Forces and potentials from energy bounds for ¹A₁g, ³Eu and ¹Eu in two electrons on charges 1/2, 1, 1, 1 and 1 (centred square, R = 2 bohr)

Two electrons move in the continuum around fixed point charges: X(2), X(3), X(4) and X(5) go round a square, at a distance R from X(1) at its centre, where R = 2. In atomic units Ĥ = h₁ + h₂ + 1/r₁₂, with h = −∇²/2 − (1/2)/r_X(1) − 1/r_X(2) − 1/r_X(3) − 1/r_X(4) − 1/r_X(5). Energies omit the Coulomb energy among the centres, 4·(1/2)/2 + 4·1/2.828 + 2·1/4 ≈ 2.914. The point group is D4h, with X(1) at (0, 0, 0) and X(2) at (2.00, 0, 0) and the others placed by symmetry. In each of the sectors ¹A₁g (totally symmetric), ³Eu (transforming like x) and ¹Eu, the levels are E₀ ≤ E₁ ≤ …, with each multiplet counted once. What does an enclosure of E₀ prove about the exact state?

Bounds are rounded outwards (lower ones and ρ down, upper ones up), and the factor 2λ + 2c − s is rounded up. Relative widths come from the printed numbers.

Certified lower bounds on the levels of h include −2.0260 (1a₁g), −1.6465 (1eu), −1.3649 (1b₁g), −1.1483 (2a₁g) and −0.8068 (2eu). Their sums bound the levels of Ĥ, as the repulsion is positive. Bazley's projection, 1/r₁₂ ≥ (Q r₁₂ Q)⁻¹ with Q spanned by the pairs of 37 orbitals, restores part of it:

sector | some low configurations without repulsion | Bazley's E₀ ≥ | Bazley's E₁ ≥
¹A₁g | (1a₁g)² −4.0520, (1eu)² −3.2930, 1a₁g 2a₁g −3.1743 | −3.5732 | −2.8659
³Eu | 1a₁g 1eu −3.6725, 1eu 1b₁g −3.0114, 1a₁g 2eu −2.8328 | −3.3287 | −2.7164
¹Eu | 1a₁g 1eu −3.6725, 1eu 1b₁g −3.0114, 1a₁g 2eu −2.8328 | −3.1765 | −2.6089

A normalized ψ of K correlated Gaussians has λ = ⟨Ĥ⟩ and r = (Ĥ − λ)ψ. Even with half its kinetic energy, h is certified to stay above −2.6. So with T the electrons' kinetic energy and any s > 0, Ĥ + c ≥ (T + s)/2 for c = 5.2 + s/2. Given ρ ≤ E₁ and μ ≥ ⟨r|(Ĥ + c)⁻¹|r⟩, the weighted Temple inequality bounds λ − E₀ by ε = μ(ρ + c)/(ρ − λ). Where Bazley's bound on E₀ is closer, ε is the distance to that. The part χ of ψ orthogonal to the exact state lies above ρ and has ⟨χ|Ĥ − E₀|χ⟩ ≤ ε, so ‖χ‖² ≤ b = ε/(ρ − λ) and ⟨χ|T|χ⟩ ≤ τ = 2ε + (2λ + 2c − s)b. By hydrogen's inequality ⟨χ|1/r|χ⟩ ≤ ‖χ‖‖∇χ‖, its 1/r₁₂ is at most √(bτ), and its Σ1/r over both electrons twice that. For an operator A ≥ 0, √⟨A⟩ obeys the triangle inequality, so the exact mean lies between the two values (√⟨ψ|A|ψ⟩ ± √⟨χ|A|χ⟩)², once the larger is divided by 1 − b. Each step is rounded outwards, with μ covering the rounding of λ, and each ± has one more unit in its last digit for the rounding of the root before it. Each Σ1/r is averaged over equivalent centres.

¹A₁g has ρ = −2.866, s = 1 and c = 5.7. Some smaller bases give:

K | λ | μ | ε | b | τ | √(T in ψ) ± √τ | exact T
16 | −3.56192 | 0.00176 | 0.00717 | 0.0104 | 0.0485 | 0.952 ± 0.222 | [0.53, 1.40]
32 | −3.56249 | 0.000277 | 0.00113 | 0.00163 | 0.00761 | 0.9529 ± 0.0874 | [0.74, 1.09]
64 | −3.562588 | 2.85×10⁻⁵ | 0.000116 | 0.000167 | 0.000780 | 0.9530 ± 0.0281 | [0.85, 0.97]

At K = 128 (110 s), λ = −3.5625977 and μ = 2.90×10⁻⁶. Rounding up, ε = 0.0000118, b = 0.0000118/0.6965977 = 1.70×10⁻⁵, τ = 2·0.0000118 + 3.28·1.70×10⁻⁵ = 7.94×10⁻⁵ and √(bτ) = 3.68×10⁻⁵.

A | mean in ψ | its root ± √(bound in χ) | exact mean | relative width
T | 0.908250 | 0.95302 ± 0.00893 | [0.891, 0.926] | 3.9%
1/r₁₂ | 0.428355 | 0.65449 ± 0.00608 | [0.420, 0.437] | 4.0%
Σ1/r_X(1) | 1.429444 | 1.19559 ± 0.00859 | [1.408, 1.451] | 3.0%
Σ1/r_X(2) | 1.046120 | 1.02280 ± 0.00859 | [1.028, 1.064] | 3.4%

³Eu has ρ = −2.717, s = 1 and c = 5.7. Some smaller bases give:

K | λ | μ | ε | b | τ | √(T in ψ) ± √τ | exact T
16 | −3.3236 | 0.00405 | 0.0051 | 0.00841 | 0.0419 | 1.093 ± 0.206 | [0.78, 1.71]
32 | −3.32511 | 0.000680 | 0.00334 | 0.00550 | 0.0274 | 1.094 ± 0.167 | [0.85, 1.60]
64 | −3.325346 | 9.12×10⁻⁵ | 0.000448 | 0.000737 | 0.00366 | 1.0943 ± 0.0606 | [1.06, 1.34]

At K = 128 (61 s), λ = −3.3253781 and μ = 1.05×10⁻⁵. Rounding up, ε = 0.0000515, b = 0.0000515/0.6083781 = 8.47×10⁻⁵, τ = 2·0.0000515 + 3.75·8.47×10⁻⁵ = 0.000421 and √(bτ) = 0.000189.

A | mean in ψ | its root ± √(bound in χ) | exact mean | relative width
T | 1.19747 | 1.0943 ± 0.0207 | [1.152, 1.244] | 7.7%
1/r₁₂ | 0.33019 | 0.5746 ± 0.0139 | [0.314, 0.347] | 10%
Σ1/r_X(1) | 1.24070 | 1.1139 ± 0.0196 | [1.197, 1.285] | 7.1%
Σ1/r_X(2) | 1.05817 | 1.0287 ± 0.0196 | [1.018, 1.100] | 7.7%

¹Eu has ρ = −2.609, s = 1 and c = 5.7. Some smaller bases give:

K | λ | μ | ε | b | τ | √(T in ψ) ± √τ | exact T
16 | −3.1587 | 0.00570 | 0.0178 | 0.0324 | 0.169 | 1.081 ± 0.413 | [0.4, 2.4]
32 | −3.16087 | 0.00116 | 0.00650 | 0.0118 | 0.0612 | 1.082 ± 0.249 | [0.6, 1.8]
64 | −3.161287 | 0.000176 | 0.000986 | 0.00179 | 0.00928 | 1.0820 ± 0.0965 | [0.97, 1.40]

At K = 128 (53 s), λ = −3.161350 and μ = 2.18×10⁻⁵. Rounding up, ε = 0.000122, b = 0.000122/0.552350 = 0.000221, τ = 2·0.000122 + 4.08·0.000221 = 0.00115 and √(bτ) = 0.000505.

A | mean in ψ | its root ± √(bound in χ) | exact mean | relative width
T | 1.17086 | 1.0821 ± 0.0341 | [1.09, 1.25] | 14%
1/r₁₂ | 0.44344 | 0.6659 ± 0.0226 | [0.413, 0.475] | 14%
Σ1/r_X(1) | 1.25692 | 1.1211 ± 0.0319 | [1.18, 1.33] | 12%
Σ1/r_X(2) | 1.03680 | 1.0182 ± 0.0319 | [0.97, 1.11] | 14%

The total energy E is E₀ ∈ [λ − ε, λ] plus the centres' own [2.9142, 2.9143]. The virial theorem gives the force on a uniform stretch, −R dE/dR = E + ⟨T⟩:

state | E | E + ⟨T⟩ | dE/dR | the frame tends to
¹A₁g | [−0.6485, −0.6482] | [0.2425, 0.2778] | [−0.139, −0.121] | expand
³Eu | [−0.4113, −0.4110] | [0.7407, 0.8330] | [−0.417, −0.370] | expand
¹Eu | [−0.2473, −0.2470] | [0.8427, 1.0030] | [−0.502, −0.421] | expand

The exact means are ordered (with overlapping ones in braces) as follows.
T: ¹A₁g < {¹Eu, ³Eu}
1/r₁₂: ³Eu < {¹Eu, ¹A₁g}
Σ1/r_X(1): {¹Eu, ³Eu} < ¹A₁g
Σ1/r_X(2): {¹Eu, ³Eu, ¹A₁g}